Ising model on the centred rectangular lattice, with J₁, J₂, J₃, J₆ and h

The infinite centred rectangular lattice consists of the integer points (x, y) with x + y even, with metric R² = x² + 2y². Each site has a spin σ = ±1, and H = Σ J σᵢσⱼ − Σ h σᵢ, counting each pair once, with couplings labelled by symmetry class.

class | R² | example | pairs per site
1 | 3 | (0,0) to (1,1) | 2
2 | 4 | (0,0) to (2,0) | 1
3 | 8 | (0,0) to (0,2) | 1
6 | 16 | (0,0) to (4,0) | 1

Bound the ground-state energy per site, E₀, for (J₁, J₂, J₃, J₆, h) = (3, 2, −1, 1, 4), (6, 3, 4, 3, 17), (5, 3, 5, 5, 25), (8, 1, 3, 1, 21), (10, 1, 11, 6, 24), (4, 2, 2, −3, 16), (8, 2, −4, 4, 1), (4, −1, 4, −1, 7) and (3, 1, −1, −1, 1).

With spatial averages M = ⟨σ⟩ and C = ⟨σᵢσⱼ⟩, the energy per site is E = 2J₁C₁ + J₂C₂ + J₃C₃ + J₆C₆ − hM. An inequality that holds in every state of a small cluster can be averaged over all the cluster's symmetry images. That makes it a linear constraint on these moments in any configuration, periodic or not. Below, a, b, c, … are the values on a cluster's sites, in order, and brackets give the classes of their pairs. Each step adds a constraint that the last optimum violates, and minimizes E again. The steps were picked from a wider search, with the final certificate known.

For (3, 2, −1, 1, 4), E = −4M + 6C₁ + 2C₂ − C₃ + C₆. Term by term, E ≥ −14 at the moments (M, C₁, C₂, C₃, C₆) = (1, −1, −1, 1, −1).
On the pair a (0,0), b (1,1) [in class 1], L₁ = ⟨(1−a)(1−b)⟩ = 1 − 2M + C₁ ≥ 0. It was −2 at the last optimum; now linear programming gives E ≥ −10 at (0, −1, −1, 1, −1).
On the triangle a (0,0), b (2,0), c (1,1) [ac, bc in class 1; ab in 2], ⟨(a+b+c)²⟩ = 3 + 4C₁ + 2C₂ ≥ 1, as the sum is odd, so L₂ = 1 + 2C₁ + C₂ ≥ 0. It was −2; now E ≥ −6 at (1/2, 0, −1, 1, −1).
On (0,0), (4,0) [in class 6], L₃ = ⟨(1−a)(1−b)⟩ = 1 − 2M + C₆ ≥ 0. It was −1, but (0, −1, 1, 1, −1) still reaches −6.
On (−2,0), (0,0), (2,0) [ab, bc in 2; ac in 6], (a−b+c)² ≥ 1 gives L₄ = 1 − 2C₂ + C₆ ≥ 0. It was −2; now E ≥ −28/5 at (1/5, −3/5, 1/5, 1, −3/5).
The certificate is E + 28/5 = (6/5)L₁ + (12/5)L₂ + (4/5)L₃ + (1/5)L₄ + (1 − C₃), in which no term is negative. From above, a search of periodic cells suggests σ = −1 only where x ≡ 0, 2 mod 5 (5-site cell). Per cell 8 of 10, 2 of 5, 0 of 5 and 4 of 5 pairs are antiparallel, which matches the optimum, so E₀ = −28/5.
Relative to the ordering energy (a uniformly random configuration’s energy minus this one’s), 28/5, the gap went 150%, 79%, 7.1%, 7.1%, 0, and dropping one constraint reopens it to 43% (L₁), 79% (L₂), 7.1% (L₃) or 7.1% (L₄). For general couplings the multipliers are (2J₁ − 2J₂ − 4J₆ + 2h)/5 on L₁, (4J₁ + J₂ + 2J₆ − h)/5 on L₂, (4J₂ + 8J₆ + h − 4J₁)/10 on L₃, (4J₁ − 4J₂ + 2J₆ − h)/10 on L₄ and −J₃ on (1 − C₃). Varying J₃ alone, the proof holds for J₃ ≤ 0.

For (6, 3, 4, 3, 17), E = −17M + 12C₁ + 3C₂ + 4C₃ + 3C₆. With L₁ to L₄, E ≥ −79/5 at (1/5, −3/5, 1/5, −1, −3/5).
On (0,0), (1,1), (0,2) [ab, bc in 1; ac in 3], (a+b+c)² ≥ 1 gives L₅ = 1 + 2C₁ + C₃ ≥ 0. It was −6/5; now E ≥ −31/2 at (1/2, 0, −1, −1, 0).
On (0,0), (0,2) [in class 3], L₆ = ⟨(1−a)(1−b)⟩ = 1 − 2M + C₃ ≥ 0. It was −1; now E ≥ −13 at (1/3, −1/3, −1/3, −1/3, −1/3).
On the rhombus a (1,−1), b (0,0), c (2,0), d (1,1) [ab, ac, bd, cd in 1; bc in 2; ad in 3], ⟨(a+b+c+d−1)²⟩ = 5 − 8M + 8C₁ + 2C₂ + 2C₃ ≥ 1, so L₇ = 2 − 4M + 4C₁ + C₂ + C₃ ≥ 0. It was −4/3; now E ≥ −10 at (0, 0, −1, −1, −1).
On the sites of L₄, (a+b+c)² ≥ 1 gives L₈ = 1 + 2C₂ + C₆ ≥ 0. It was −2; now E ≥ −67/7 at (1/7, −1/7, −1/7, −5/7, −5/7).
The certificate is E + 67/7 = (39/14)L₃ + (6/7)L₅ + (4/7)L₆ + (18/7)L₇ + (3/14)L₈. Take σ = −1 only where x + 2y ≡ 0, 1, 2 mod 7 (7-site cell). Per cell 8 of 14, 4 of 7, 6 of 7 and 6 of 7 pairs are antiparallel, which matches the optimum, so E₀ = −67/7.
Relative to the ordering energy, 67/7, the gap went 65%, 62%, 36%, 4.5%, 0, and dropping one constraint reopens it to 20% (L₃), 4.5% (L₅), 2.4% (L₆), 36% (L₇) or 4.5% (L₈). The simpler choice of σ = −1 only where 2x + y ≡ 0, 1 mod 5 (5-site cell) has moments (1/5, −1/5, 1/5, −3/5, −3/5), so the certificate's nonzero term is L₈ = 4/5, and it lies (3/14)·(4/5) = 6/35 above the lower bound.

For (5, 3, 5, 5, 25), E = −25M + 10C₁ + 3C₂ + 5C₃ + 5C₆. With L₁ to L₈, E ≥ −64/5 at (3/5, 1/5, −3/5, 1/5, 1/5).
On (0,0), (2,0) [in class 2], L₉ = ⟨(1−a)(1−b)⟩ = 1 − 2M + C₂ ≥ 0. It was −4/5; now E ≥ −38/3 at (1/3, 0, −1/3, −1/3, −1/3).
The certificate is E + 38/3 = (29/6)L₃ + (5/2)L₆ + (5/2)L₇ + (1/6)L₈ + (1/6)L₉. Take σ = −1 only where 2x + y ≡ 0, 1 mod 6 (6-site cell). Per cell 6 of 12, 4 of 6, 4 of 6 and 4 of 6 pairs are antiparallel, which matches the optimum, so E₀ = −38/3.
Relative to the ordering energy, 38/3, the gap went 1.1%, 0, and dropping one constraint reopens it to 38% (L₃), 24% (L₆), 26% (L₇), 2.6% (L₈) or 1.1% (L₉). As C₆ = −1/3 + (2/3)L₃ + (1/3)L₈ − (2/3)L₉, any configuration within ε of E₀ has −1/3 − 4ε ≤ C₆ ≤ −1/3 + 2ε.

For (8, 1, 3, 1, 21), E = −21M + 16C₁ + C₂ + 3C₃ + C₆. With L₁ to L₉, E ≥ −80/7 at (3/7, −1/7, 3/7, −1/7, −1/7).
The certificate is E + 80/7 = (32/7)L₁ + (1/14)L₃ + (13/14)L₄ + (1/7)L₆ + (20/7)L₇. Take σ = −1 only where x + 2y ≡ 0, 2 mod 7 (7-site cell). Per cell 8 of 14, 2 of 7, 4 of 7 and 4 of 7 pairs are antiparallel, which matches the optimum, so E₀ = −80/7.
Relative to the ordering energy, 80/7, dropping one constraint reopens the gap to 40% (L₁), 0.63% (L₃), 14% (L₄), 1.5% (L₆) or 23% (L₇). For general couplings the multipliers are (4h − 2J₁ − 4J₂ − 8J₃ − 8J₆)/7 on L₁, (6J₂ + 12J₆ + h − 4J₁ − 2J₃)/14 on L₃, (4J₁ − 6J₂ + 2J₃ + 2J₆ − h)/14 on L₄, (5J₃ + h − 4J₁ − J₂ − 2J₆)/7 on L₆ and (4J₁ + J₂ + 2J₃ + 2J₆ − h)/7 on L₇. Varying J₃ alone, the proof holds for 14/5 ≤ J₃ ≤ 7/2. Below 14/5 the structure is beaten by σ = −1 only where x ≡ 0, 2 mod 5 (5-site cell), with moments (1/5, −3/5, 1/5, 1, −3/5). Above 7/2 it is beaten by σ = −1 only where y ≡ 0 mod 3 (3-site cell), with moments (1/3, −1/3, 1, −1/3, 1).

For (10, 1, 11, 6, 24), E = −24M + 20C₁ + C₂ + 11C₃ + 6C₆. With L₁ to L₉, E ≥ −94/5 at (1/5, −1/5, 1/5, −3/5, −3/5).
The certificate is E + 94/5 = (28/5)L₃ + (2/5)L₄ + (32/5)L₅ + (14/5)L₆ + (9/5)L₇. Take σ = −1 only where 2x + y ≡ 0, 1 mod 5 (5-site cell). Per cell 6 of 10, 2 of 5, 4 of 5 and 4 of 5 pairs are antiparallel, which matches the optimum, so E₀ = −94/5.
Relative to the ordering energy, 94/5, dropping one constraint reopens the gap to 9.9% (L₃), 2.8% (L₄), 17% (L₅), 9.9% (L₆) or 9.9% (L₇). The simpler choice of σ = −1 only where 3x − y ≡ 0, 2 mod 8 (4-site cell) has moments (0, −1/2, 0, 0, −1), so the certificate's nonzero term is L₆ = 1, and it lies (14/5)·1 = 14/5 above the lower bound.

For (4, 2, 2, −3, 16), E = −16M + 8C₁ + 2C₂ + 2C₃ − 3C₆. With L₁ to L₉, E ≥ −11 at (1/2, 0, 0, 0, 1).
The certificate is E + 11 = 4L₁ + L₆ + L₇ + L₉ + 3(1 − C₆). Take σ = −1 only at (0,0), with periods (2,2), (2,−2) (4-site cell). Per cell 4 of 8, 2 of 4, 2 of 4 and 0 of 4 pairs are antiparallel, which matches the optimum, so E₀ = −11.
Relative to the ordering energy, 11, dropping one constraint reopens the gap to 36% (L₁), 12% (L₆), 12% (L₇) or 12% (L₉). For general couplings the multipliers are (h − 2J₂ − 2J₃)/2 on L₁, (6J₃ + h − 4J₁ − 2J₂)/8 on L₆, (4J₁ + 2J₂ + 2J₃ − h)/8 on L₇, (6J₂ + h − 4J₁ − 2J₃)/8 on L₉ and −J₆ on (1 − C₆). Varying h alone, the proof holds for 8 ≤ h ≤ 24. Below 8 the structure is beaten by σ = −1 only where x ≡ 0 mod 2 (2-site cell), with moments (0, −1, 1, 1, 1). Above 24 it is beaten by σ = +1 everywhere, with moments (1, 1, 1, 1, 1).

For (8, 2, −4, 4, 1), E = −M + 16C₁ + 2C₂ − 4C₃ + 4C₆. With L₁ to L₉, E ≥ −16 at (0, −1/2, 0, 1, −1).
The certificate is E + 16 = 8L₂ + (1/2)L₃ + 3L₄ + 4(1 − C₃) + (1/2)(1 + C₆). Take σ = −1 only where x ≡ 0, 1, 3, 6 mod 8 (8-site cell). Per cell 12 of 16, 4 of 8, 0 of 8 and 8 of 8 pairs are antiparallel, which matches the optimum, so E₀ = −16.
Relative to the ordering energy, 16, dropping one constraint reopens the gap to 48% (L₂), 1.6% (L₃) or 38% (L₄). As C₂ = −(1/2)L₄ + (1/2)(1 + C₆), any configuration within ε of E₀ has −(1/6)ε ≤ C₂ ≤ ε.

For (4, −1, 4, −1, 7), E = −7M + 8C₁ − C₂ + 4C₃ − C₆. With L₁ to L₉, E ≥ −25/3 at (1/3, −1/3, 1, −1/3, 1).
The certificate is E + 25/3 = (7/3)L₁ + (17/6)L₅ + (7/6)L₆ + (1 − C₂) + (1 − C₆). Take σ = −1 only where y ≡ 0 mod 3 (3-site cell). Per cell 4 of 6, 0 of 3, 2 of 3 and 0 of 3 pairs are antiparallel, which matches the optimum, so E₀ = −25/3.
Relative to the ordering energy, 25/3, dropping one constraint reopens the gap to 26% (L₅) or 14% (L₆). Dropping just L₁ costs nothing. As C₁ = −1/3 + (1/3)L₁ + (1/3)L₅ − (1/3)L₆, any configuration within ε of E₀ has −1/3 − (2/7)ε ≤ C₁ ≤ −1/3 + (1/7)ε.

For (3, 1, −1, −1, 1), E = −M + 6C₁ + C₂ − C₃ − C₆. With L₁ to L₉, E ≥ −7 at (0, −1, 1, 1, 1).
The certificate is E + 7 = (1/2)L₁ + L₂ + (7/2)(1 + C₁) + (1 − C₃) + (1 − C₆). Take σ = −1 only where x ≡ 0 mod 2 (2-site cell). Per cell 4 of 4, 0 of 2, 0 of 2 and 0 of 2 pairs are antiparallel, which matches the optimum, so E₀ = −7.
Relative to the ordering energy, 7, dropping one constraint reopens the gap to 21% (L₂). Dropping just L₁ costs nothing. For general couplings the multipliers are h/2 on L₁, J₂ on L₂, (4J₁ − 4J₂ − h)/2 on (1 + C₁), −J₃ on (1 − C₃) and −J₆ on (1 − C₆). Varying h alone, the proof holds for 0 ≤ h ≤ 8.

The searches whose results were kept took 0.4 s.